Frustrating spins 1/2 on a polyhedron of 8 triangles and 2 quadrilaterals

All 8 sites have spin s = 1/2. H = Σ J Sᵢ·Sⱼ over 16 bonds:
J = 1 on 1–2, 1–6, 2–3, 2–4, 2–7, 3–5, 4–5, 4–6, 5–7, 5–8, 6–7, 6–8
J = x on 1–4, 3–4, 5–6, 7–8
As x rises from 0, bound the first point x* at which the ground state's total spin changes.

Bounds are rounded outwards (lower ones down, upper ones up), and the intercepts and slopes of the states' lines are rounded up. Percentages come from the printed bounds.

Write H = A + xB. For x ≤ 0, Lieb–Mattis applies to the sublattices {1,3,4,7,8} and {2,5,6}, of spins 5×1/2 = 5/2 and 3×1/2 = 3/2, so S = 1. Let E be the lowest energy with S = 1, and F that of the other 4 sectors. Certified diagonalization (<0.1 s) gives, at x = 0:
S | multiplets | energy ≥ | slope ⟨B⟩ ≤
0 | 14 | −3.501 | 0.427
1 | 28 | −4.418 | 0.940
2 | 20 | −2.758 | 0.945
3 | 7 | −0.281 | 0.952
4 | 1 | 2.999 | 1.001

Split B into solvable pieces, with S(…) summing spins:
  S₄·S(1,3) ≥ −(1/2)×(1 + 1) = −1
  S₅·S₆ ≥ −(1/2)×(1/2 + 1) = −0.75
  S₇·S₈ ≥ −(1/2)×(1/2 + 1) = −0.75
So B ≥ −1 − 0.75 − 0.75 = −2.5. By Weyl, F ≥ −3.501 − 2.5x while E's state at x = 0 gives E ≤ −4.417 + 0.94x, so x* ≥ 0.916/3.44 ≥ 0.266.

E and F are concave, so they lie above their chords and below their states' lines ⟨A⟩ + x⟨B⟩. The spin holds while one of E's lines is under F's chords, and has changed once one of F's lines is under E's chords. A coarse scan first finds the spin changed at x = 1, so start there.
x = 1: E ≥ −3.524 with line −4.334 + 0.812x, and F ≥ −3.617 (S = 0) with line −3.094 − 0.522x.
  −4.334 + 0.812x minus F's chord is −0.833 at 0 and 0.095 at 1, so x* ≥ 1×0.833/0.928 ≥ 0.897.
  −3.094 − 0.522x minus E's chord is 1.324 at 0 and −0.092 at 1, so x* ≤ 1×1.324/1.416 ≤ 0.936.
x = 0.92: E ≥ −3.59 with line −4.356 + 0.834x, and F ≥ −3.576 (S = 0) with line −3.116 − 0.499x.
  [0, 0.92] is safe: at worst, at 0.92, −3.588 < −3.576.
  −4.356 + 0.834x minus F's chord is −0.01272 at 0.92 and 0.095 at 1, so x* ≥ 0.92 + 0.08×0.01272/0.10772 ≥ 0.9294.
  −3.116 − 0.499x minus E's chord is 0.01492 at 0.92 and −0.091 at 1, so x* ≤ 0.92 + 0.08×0.01492/0.10592 ≤ 0.9313.

So 0.9294 ≤ x* ≤ 0.9313. The width is 0.20% of the lower end, and Weyl's bound reached 29% of that end. To first order in x, S = 0 would cross at (−3.501 + 4.418)/(0.94 − 0.427) ≈ 1.79. Classical spins start to cant near 0.837. Further diagonalization finds a ground state with S = 0 at x = 0.934, 1, 1.5, 2, 3, 5 and 10.